Rydberg blockade on a 28-site patch of the square lattice, at detuning Δ = 2

28 atoms sit on a square grid of spacing 1 (dots are empty):
  .  1  2  .  .  .
  3  4  5  .  .  .
  6  7  8  9 10 11
 12 13 14 15 16 17
 18 19 20 21 22 23
 24 25 26  .  .  .
  . 27 28  .  .  .
A radius of 2.1 blockades 109 pairs. No such pair may be doubly excited. In units of half the Rabi frequency, H = −Σ σˣᵢ − Δk on the allowed configurations, where k counts excited atoms and Δ = 2. Bound the lowest energy E₀.

Bounds, including those on Hψ/ψ, ⟨k⟩ and the cliques' levels, are rounded outwards (lower ones down, upper ones up). Widths come from the printed bounds.

Keeping the blockade only inside the cliques {1,3,4,5,7}, {2,8}, {6,12,13,18}, {9,10,11}, {14,15,20,21}, {16,17,22,23}, {19,24,25,26,27}, {28} enlarges the space, which can only lower the energy. Each clique is then a superatom whose drive grows as √size, with lowest level −(2 + √(4 + 4×5))/2 > −3.45, −(2 + √(4 + 4×4))/2 > −3.237, −(2 + √(4 + 4×3))/2 = −3, −(2 + √(4 + 4×2))/2 > −2.733 and −(2 + √(4 + 4×1))/2 > −2.415, so E₀ ≥ −2×3.45 − 3×3.237 − 3 − 2.733 − 2.415 = −24.759.

Off-diagonal elements are ≤ 0, so E₀ ≥ min Hψ/ψ for any ψ > 0 (Barta). The N(k) configurations with k excitations leave at most F(k) atoms free to be excited. Take ψ = 0.81ᵏ. Then Hψ/ψ (last column) is lowest for an excited set that leaves the most free:
k | N | such a set | its free atoms | F | −k/0.81 − 2k − 0.81F ≥
0 | 1 | {} | {1…28} | 28 | −22.68
1 | 28 | {2} | {3,6,7,9…28} | 23 | −21.87
2 | 269 | {2,3} | {9,10,11,13…28} | 19 | −21.86
3 | 1109 | {2,3,28} | {9,10,11,13…19,21,22,23,24} | 14 | −21.05
4 | 1973 | {2,3,24,28} | {9,10,11,13…17,21,22,23} | 11 | −21.85
5 | 1405 | {2,3,13,24,28} | {9,10,11,16,17,21,22,23} | 8 | −22.66
6 | 321 | {2,3,9,13,24,28} | {17,22,23} | 3 | −21.84
7 | 18 | {1,6,10,14,23,24,28} | {} | 0 | −22.65
So this ψ gives E₀ ≥ −22.68. From above, ψ = 1ᵏ weights the rows by N×1ᵏ ≈ 1, 28, 269, 1109, 1973, 1405, 321, 18. The unrounded weights give ⟨k⟩ ≥ 4.071, so E₀ ≤ −(2 + 2/1)⟨k⟩ ≤ −16.28.

Now let ψ be any function of k. Barta gives E₀ ≥ −22.11 if every ratio r(k) = ψ(k+1)/ψ(k) has F(k)r(k) ≤ 22.11 − 2k − k/r(k−1). Rounding each down:
  r(0) = 22.11/28 → 0.7896
  r(1) = (22.11 − 2 − 1/0.7896)/23 → 0.8192
  r(2) = (22.11 − 4 − 2/0.8192)/19 → 0.8246
  r(3) = (22.11 − 6 − 3/0.8246)/14 → 0.8908
  r(4) = (22.11 − 8 − 4/0.8908)/11 → 0.8745
  r(5) = (22.11 − 10 − 5/0.8745)/8 → 0.799
  r(6) = (22.11 − 12 − 6/0.799)/3 → 0.8668
and finally 22.11 − 14 − 7/0.8668 ≈ 0.034 ≥ 0. This is a tridiagonal eigenproblem with squared off-diagonals (k+1)F(k) = 28, 46, 57, 56, 55, 48, 21. Rayleigh's upper bound replaces F(k) by its mean (k+1)N(k+1)/N(k), giving 28, 2²×269/28 ≈ 38.4, 3²×1109/269 ≈ 37.1, 4²×1973/1109 ≈ 28.5, 5²×1405/1973 ≈ 17.8, 6²×321/1405 ≈ 8.22, 7²×18/321 ≈ 2.75.

Barta's and Rayleigh's bounds, each optimized separately, with parameters counted after symmetry and widths relative to the 4.1129 that driving provably gains below −14:
  ψ(k), from the two tridiagonal eigenvalues (7 parameters): [−22.1066, −16.5438], 135%
  a factor per excited atom (17 parameters, 0.1 s): [−21.1920, −18.0009], 78%
  × a function of k (23 parameters, 0.1 s): [−20.1907, −18.0154], 53%
  × a factor per free atom (40 parameters, 0.7 s): [−18.5466, −18.0890], 11%
  × pair factors at distance 2 in the blockade graph (111 parameters, 13 s): [−18.2909, −18.1057], 4.5%
  eigenvector (all 5124 configurations): [−18.1130, −18.1129]

Eigenvectors also give E₀ ≥ −16.8009 at Δ = 1.75 and −19.5027 at 2.25. By concavity in Δ, the ground state's ⟨k⟩ lies between 4(18.1129 − 16.8009) = 5.248 and 4(19.5027 − 18.1129) = 5.5592.